SU(4) electrons at fillings 1/2, 9/10 and 7/3 of the lowest Landau level, with softened Coulomb repulsion

Electrons with four degenerate flavours on the infinite plane are confined to the lowest Landau level, with ν particles per flux quantum. Lengths are in magnetic lengths ℓ, and energies in e²/ℓ. The Coulomb law is softened over a length 0.6. The pair potential is v(r) = 1/√(r² + 0.36), with transform v̂(k) = 2π exp(−0.6k)/k. We bound ε, the least interaction energy per particle less the uniform mean field, over all flavour states, in this projected model.

Bounds are rounded outwards: lower ones and their terms down, and upper ones (the trial states' energies) up. Gaps and percentages come from the printed numbers.

The guiding centres Rⱼ have a structure factor s = ⟨|Σⱼ exp(ik·Rⱼ)|²⟩/N ≥ 0, averaged over angles and without the mean density's peak. Write x = k² and [f] = ∫s f exp(−x/2) dx. A particle has on average aₘ = 2ν − 2(−1)ᵐ + [Lₘ] ≥ 0 partners of relative angular momentum m, with Laguerre's Lₘ(x). Swapping a pair's flavours gives −(−1)ᵐ, so the SU(4) generators' structure factor, also nonnegative, has moments [Lₘ]′ = 15/2 − (5/4)aₘ for even m and −15/2 + (3/4)aₘ for odd m. Pairs of holes can't be negative in number either, so aₘ ≥ 20 − 40/ν for odd m and 12 − 24/ν for even m. With U = v̂/(4π), ε = ε₀ + [U]/2, where ε₀ = −½∫U exp(−x/2) dx = −0.41152, rounded down. Since s ≥ 0, any W ≤ U has [W] ≤ [U], and any Y ≥ 0 has [Y] ≥ 0. A certificate is a W whose moment the constraints bound from below. Interval arithmetic proves each inequality for all x > 0.

ν = 1/2.
W = 0.137L₀ + 0.021L₁ = 0.158 − 0.021x ≤ U

x | 0.5 | 1 | 2 | 4 | 7 | 10 | 15
U | 0.4626 | 0.2744 | 0.1513 | 0.0753 | 0.0386 | 0.0237 | 0.0126
W | 0.1475 | 0.1370 | 0.1160 | 0.0740 | 0.0110 | −0.0520 | −0.1570

So [W] = 0.232 − 0.316ν + 0.137a₀ + 0.021a₁, and ε ≥ −0.4116 + 0.0370 = −0.3746.

ν = 9/10.
W = 0.0364L₀ + 0.0004L₃ = 0.0368 − 0.0012x + 0.0012x²/2 − 0.0004x³/6 ≤ U

x | 0.5 | 1 | 2 | 3.3 | 8.5 | 15 | 48.2
U | 0.4626 | 0.2744 | 0.1513 | 0.0925 | 0.0298 | 0.0126 | 0.0011
W | 0.0363 | 0.0361 | 0.0363 | 0.0370 | 0.0290 | −0.0712 | −6.092

So [W] = 0.072 − 0.0736ν + 0.0364a₀ + 0.0004a₃, and ε ≥ −0.41152 + 0.00288 = −0.40864.

ν = 7/3. No short certificate was found that gains much.

Upper bounds come from Hartree–Fock states with full flavours and one partly filled. Uniform occupation f of a flavour gives its particles fε₀.

State | ν = 1/2 | ν = 9/10 | ν = 7/3
uniform occupation | −0.205 | −0.3703 | −0.3723
stripes | −0.317 (period 4.2) | −0.3855 (period 6.8) | −0.3926 (period 4.4)
triangular Wigner crystal | −0.326 | −0.3890 (of holes) | −0.3961
triangular crystal of 2-particle bubbles | −0.320 | −0.3772 (of holes) | −0.3919

Optimized lower bounds follow, first from the pair constraints up to a given m, and last with one group of them left out.

Constraints | ν = 1/2 | ν = 9/10 | ν = 7/3 | Time
s ≥ 0 alone | −0.412 | −0.4116 | −0.4116 | –
m ≤ 1 | −0.374 | −0.4108 | −0.4116 | 0.03 s
m ≤ 3 | −0.374 | −0.4086 | −0.4116 | 0.04 s
m ≤ 5 | −0.374 | −0.4085 | −0.4116 | 0.05 s
m ≤ 7 | −0.374 | −0.4085 | −0.4116 | 0.06 s
m ≤ 11 | −0.374 | −0.4085 | −0.4116 | 0.1 s
m ≤ 15 | −0.374 | −0.4085 | −0.4116 | 0.1 s
m ≤ 19 | −0.374 | −0.4085 | −0.4116 | 0.2 s
m ≤ 19 without aₘ ≥ 0 | −0.412 | −0.4116 | −0.4116 | –
m ≤ 19 without the flavour channel | −0.374 | −0.4085 | −0.4116 | –
m ≤ 19 without hole pairs | – | – | −0.4116 | –

With gaps relative to the best trial energy:
At ν = 1/2, −0.374 ≤ ε ≤ −0.326 (15%); at maximal polarization, the pair constraints of the one partly filled flavour give ε ≥ −0.371.
At ν = 9/10, −0.4085 ≤ ε ≤ −0.3890 (5.0%); at maximal polarization, the pair constraints of the one partly filled flavour give ε ≥ −0.3897.
At ν = 7/3, −0.4116 ≤ ε ≤ −0.3961 (3.9%); at maximal polarization, the pair constraints of the one partly filled flavour give ε ≥ −0.4005.

The first amplitudes at the relaxations' optima are uncertified, and 0 means under 0.0005. They're left out for ν = 7/3.

m | 0 | 1 | 2 | 3 | 4 | 5 | 6 | 7
pseudopotential Vₘ | 0.651 | 0.417 | 0.323 | 0.272 | 0.239 | 0.216 | 0.198 | 0.184
ν = 1/2: aₘ with pair constraints | 0 | 0 | 0.19 | 4.68 | 1.07 | 0 | 0 | 0
in the best trial state | 0 | 1.18 | 0 | 2.57 | 0 | 1.99 | 0 | 1.50
ν = 9/10: aₘ with pair constraints | 0 | 2.33 | 3.67 | 0 | 0 | 2.36 | 6.67 | 0
in the best trial state | 0 | 3.56 | 0 | 3.56 | 0 | 3.56 | 0 | 3.56